Delsarte–Yudin bounds for 42 axes on ℝP² with the Coulomb repulsion 1/r

N = 42 undirected axes in ℝ³ act as classical particles. Two at an angle θ have the distance r = sin θ. The energy E sums 1/r over all 861 pairs, and E₀ is its minimum.

Bounds are rounded outwards (lower ones down, upper ones up). Gaps come from the printed bounds, and shares of the gap are rounded so that they add up.

With t = cos²θ, a pair has f(t) = 1/(1 − t)^(1/2). The zonal polynomials of ℝP² are P₁ = (3t − 1)/2, P₂ = (35t² − 30t + 3)/8, P₃ = (231t³ − 315t² + 105t − 5)/16, P₄ = (6435t⁴ − 12012t³ + 6930t² − 1260t + 35)/128, P₅ = (46189t⁵ − 109395t⁴ + 90090t³ − 30030t² + 3465t − 63)/256, … By the addition theorem, each structure factor S_k = 1 + (1/21) Σ_pairs P_k(t) is a sum of squares. For h = Σ c_k P_k,
E = 882 c₀ − 21 h(1) + Σ_pairs (f − h) + 21 Σ_(k≥1) c_k S_k,
so E₀ ≥ 882 c₀ − 21 h(1) if h ≤ f and c₁, c₂, … ≥ 0.

Where should h touch f? The uniform moments are ⟨t^j⟩ = 1/3, 1/5, 1/7, 1/9, 1/11, 1/13, 1/15, 1/17, … If S₁ to S_m vanished, a particle's 41 partners would have Σ t^j = 42⟨t^j⟩ − 1 = 13, 37/5, 5, 11/3, 31/11, 29/13, 9/5, 25/17, … up to j = m. Rule m, the Gauss or Radau quadrature for these sums, puts w partners at each root t of a polynomial. As f's derivatives are nonnegative, its Hermite interpolant there is an h ≤ f. Each has c_k ≥ 0, and proves E₀ ≥ 21 Σ w f. The last column is the rule's own 1 + Σ w P_(m+1)(t), which no real configuration can make negative. All entries are calculated from the unrounded t and w.
m | polynomial | t (w) | f(t) | lower bound | S_(m+1)
1 | 41t − 13 | 0.317 (41) | 1.210 | 1041 | −14
2 | t(65t − 37) | 0 (18.16), 0.569 (22.84) | 1.000, 1.524 | 1112.1 | −11
3 | 105t² − 85t + 8 | 0.109 (26.57), 0.701 (14.43) | 1.059, 1.828 | 1144.9 | −9.2
4 | t(24t² − 25t + 5) | 0 (11.52), 0.270 (19.43), 0.772 (10.05) | 1.000, 1.170, 2.093 | 1161.1 | −7.3
5 | 297t³ − 375t² + 115t − 5 | 0.052 (18.77), 0.400 (14.6), 0.811 (7.63) | 1.027, 1.291, 2.297 | 1168.74 | −5.3
6 | t(429t³ − 627t² + 255t − 25) | 0 (8.19), 0.144 (15.06), 0.488 (11.39), 0.830 (6.36) | 1.000, 1.081, 1.397, 2.425 | 1171.78 | −2.7
7 | 2145t⁴ − 3432t³ + 1650t² − 240t + 5 | 0.025 (13.17), 0.213 (12.16), 0.526 (9.74), 0.836 (5.93) | 1.013, 1.127, 1.453, 2.468 | 1172.486 | 1.9
At m = 8, the rule has a root outside (0, 1). Rule 7 has S₉ = 8.5, S₁₀ = −4.5, S₁₁ = 0.76, S₁₂ = 0.32, S₁₃ = 0.68.

For an explicit h of degree 4, round the nodes to 0, 0.3, 0.3, 0.8, 0.8 (doubled where h is tangent). Calculated unrounded and shown to 4 decimals, f's divided differences are
order 0: 1, 1.1952, 1.1952, 2.2361, 2.2361
order 1: 0.6508, 0.8537, 2.0817, 5.5902
order 2: 0.6766, 2.4559, 7.017
order 3: 2.2241, 9.1222
order 4: 8.6226
h = 1 + 0.6508t + 0.6766t(t − 0.3) + 2.2241t(t − 0.3)² + 8.6226t(t − 0.3)²(t − 0.8)
= 1 + 0.0271t + 4.257t² − 9.8474t³ + 8.6226t⁴
= 1.4117 + 1.2452 P₁ + 0.798 P₂ + 0.4328 P₃ + 0.1715 P₄.
Here f − h = t(t − 0.3)²(t − 0.8)² f⁽⁵⁾(ξ)/120 ≥ 0, h(1) = 4.0592 and E₀ ≥ 1159.

Rule 7 violates S₁₀ ≥ 0. Linear programs go further, with h ≤ f proved in interval arithmetic.
degree | k > 7 held at S_k ≈ 0 | nearest shells t (w) with w ≥ 0.01, uncertified | lower bound | next S_k ≤ −0.002 (k ≤ 24) | seconds
10 | 10 | 0.234 (10.82), 0.532 (9.4), 0.836 (5.89) | 1172.537 | S₁₁ = −4.2 | 0.07
11 | 10, 11 | 0.297 (6.74), 0.543 (8.63), 0.837 (5.82) | 1172.599 | S₁₂ = −3.5 | 0.07
12 | 10, 11, 12 | 0.394 (4.95), 0.562 (7.02), 0.838 (5.75) | 1172.656 | S₁₃ = −2.5 | 0.07
13 | 10, 11, 12, 13 | 0.453 (5.88), 0.585 (4.98), 0.839 (5.69) | 1172.690 | S₁₄ = −0.78 | 0.07
24 | 10, 11, 12, 13, 14, 17, 20, 21, 22 | 0.469 (6.16), 0.593 (4.3), 0.839 (5.68) | 1172.697 | – | 0.1

The best of 1000 numerical descents has, numerically, the point group Th and 4 kinds of site (12 + 12 + 12 + 6), with t from 0.001 to 0.868. Its verified energy gives 1172.697 ≤ E₀ ≤ 1173.101. Random positions average 1352.5, so the correlation energy (the amount that the upper bound saves) is 179.4. Relative to the correlation energy, the gap is 74% at degree 1, 34% at 2, 16% at 3, 6.7% at 4, 2.4% at 5, 0.74% at 6, 0.34% at 7, 0.31% at 10, 0.28% at 11, 0.25% at 12, 0.23% at 13 and 0.23% at 24.

Of the remaining gap of 0.404, Σ (f − h) supplies 45.3% (all shares are uncertified, and from unrounded values). Here the trial's pairs are assigned to the relaxed optimum's nearest shell in t, for the first 7 of 9:
r | partners, relaxed | partners, trial | share of gap
0.402 | 5.68 | 6.29 | 44.9%
0.638 | 4.30 | 4 | 0.3%
0.729 | 6.16 | 6 | 0.1%
0.853 | 2.64 | 2.29 | under 0.1%
0.884 | 5.33 | 6.14 | under 0.1%
0.938 | 5.60 | 5.14 | under 0.1%
0.977 | 3.63 | 2.86 | under 0.1%
The S_k supply 54.7%, with 14.9% from those that the next table leaves out. Forbidding P_k at degree 24 adds the last column to the relative gap. A 0 means zero within the solvers' tolerance.
k | c_k | relaxed S_k | trial S_k | share of gap | loss
1 | 1.37 | 0 | 0 | 0% | 155%
2 | 0.976 | 0 | 0.00044 | 2.3% | 63%
5 | 0.182 | 0 | 0.014 | 13.1% | 5.2%
6 | 0.0716 | 0 | 0.018 | 6.5% | 1.9%
7 | 0.0176 | 0 | 0.044 | 4.0% | 0.44%
8 | 0 | 3.4 | 3.9 | 0% | 0
9 | 0 | 4.0 | 2.8 | 0% | 0
10 | 0.00406 | 0 | 0.15 | 3.1% | 0.076%
11 | 0.00570 | 0 | 0.36 | 10.8% | 0.059%

No slack term can exceed the gap, so a ground state has every r ≥ 0.24 (by interval bounds on the last f − h; the trial's least is 0.363) and S₁ ≤ 0.404/(21c₁) ≤ 0.015.